Certified correlations of the spin-½ Heisenberg ladder with columnar dimerization

Each cell n ∈ ℤ has spins aₙ, bₙ, cₙ and dₙ of length ½ (ħ = 1), and

H = Σₙ [aₙ·cₙ + bₙ·dₙ + 0.75 (cₙ·aₙ₊₁ + dₙ·bₙ₊₁) + 0.5 (aₙ·bₙ + cₙ·dₙ)].

Bound the mean of O = aₙ·bₙ, averaged over n, in every ground state, and then other correlations.

Bounds, including those on probabilities, are rounded outwards (lower ones down, upper ones up). Widths and probabilities come from the printed bounds.

The spectrum of O runs from −0.75 to 0.25. A matrix-product state of bond dimension χ = 48 has energy at most U = −1.7738 per cell. A ground state of H is a trial state for H + tΣₙO, so if that operator's energy is at least L(t), then t⟨O⟩ ≥ L(t) − U.

For t = 1, that operator is the sum of the translates of

K = a₂·c₂ + b₂·d₂ + 0.75 c₂·a₃ + 0.75 d₁·b₂ + 1.5 a₂·b₂ + 0.5 c₂·d₂.

The sectors of K begin at −2.075 for total spin 0, −2.287 for 1, −1.078 for 2 and 1.375 for 3. So ⟨O⟩ ≥ (−2.287 + 1.7738)/1 ≥ −0.514.

For t = −1, take

K = a₂·c₂ + b₂·d₂ + 0.75 c₂·a₃ + 0.75 d₁·b₂ − 0.5 a₂·b₂ + 0.5 c₂·d₂.

The sectors of K begin at −1.782 for total spin 0, −1.803 for 1, −0.656 for 2 and 0.875 for 3. So ⟨O⟩ ≤ (−1.803 + 1.7738)/(−1) ≤ 0.030.

Averaged over translations, any state's density matrix on the consecutive sites a₁, b₁, c₁, d₁, a₂, b₂, c₂, d₂, a₃, b₃, c₃ (written a₁…c₃) has equal marginals on its first and last seven spins. Minimizing the energy over all such matrices, at round values of t picked with hindsight from the optimization below, gives:

t | L(t) | ⟨O⟩
−1 | −1.684 | ≤ −0.089
−0.5 | −1.711 | ≤ −0.125
−0.2 | −1.7599 | ≤ −0.069
0.2 | −1.8649 | ≥ −0.456
0.5 | −1.971 | ≥ −0.395
1 | −2.187 | ≥ −0.414

With t optimized for each side, and shown rounded, the interval closes as follows. Each row rests on separate certificates, which are not printed. Widths are fractions of the operator's spectral range.

best cluster tried of each length, by L(0) | L(0) | best t (lower, upper) | ⟨O⟩ | width | time
d₁…a₃ | −1.915 | 1.25, −1.16 | −0.505 to 0.023 | 53% | 0.05 s
c₁…a₃ | −1.903 | 1.152, −1.07 | −0.471 to 0.022 | 49% | 0.06 s
a₁…d₂ | −1.889 | 1.07, −1.01 | −0.465 to 0.009 | 47% | 0.1 s
a₁…a₃ | −1.844 | 0.79, −0.728 | −0.431 to −0.049 | 38% | 0.2 s
d₁…a₄ | −1.808 | 0.538, −0.484 | −0.394 to −0.126 | 27% | 0.5 s
a₁…c₃ | −1.807 | 0.536, −0.48 | −0.393 to −0.126 | 27% | 2 s

Without any U, a₁…c₃ allows −0.75 to 0.25; with U = −1.12499 (χ = 1), −0.720 to 0.245; with U = −1.434 (χ = 2), −0.641 to 0.168; with U = −1.722 (χ = 4), −0.465 to −0.044; with U = −1.7687 (χ = 8), −0.402 to −0.116.

The same method bounds other means. The last two columns, from the density matrix that gives L(0) and from the trial state, are uncertified.

operator | spectral range | proved on a₁…c₃ | width | at L(0) | trial state
aₙ·cₙ | 1 | −0.670 to −0.378 | 29% | −0.544 | −0.558
cₙ·aₙ₊₁ | 1 | −0.482 to −0.130 | 35% | −0.304 | −0.250
aₙ·bₙ | 1 | −0.393 to −0.126 | 27% | −0.263 | −0.282
bₙ·cₙ | 1 | 0.108 to 0.238 | 13% | 0.192 | 0.199
dₙ·aₙ₊₁ | 1 | 0.054 to 0.220 | 17% | 0.155 | 0.141
bₙ·aₙ₊₁ | 1 | −0.267 to −0.034 | 23% | −0.150 | −0.129
aₙ·aₙ₊₁ | 1 | 0.093 to 0.237 | 14% | 0.184 | 0.152
bₙ·cₙ₊₁ | 1 | 0.040 to 0.200 | 16% | 0.135 | 0.106
dₙ·aₙ₊₂ | 1 | −0.036 to 0.201 | 24% | 0.135 | 0.071

These averages over n have consequences. The spins aₙ and cₙ are entangled for at least some n, as −0.378 < −0.25, the limit for separable states, and form a singlet with mean probability 62.8 to 92.0%. The sign of ⟨dₙ·aₙ₊₂⟩ stays open.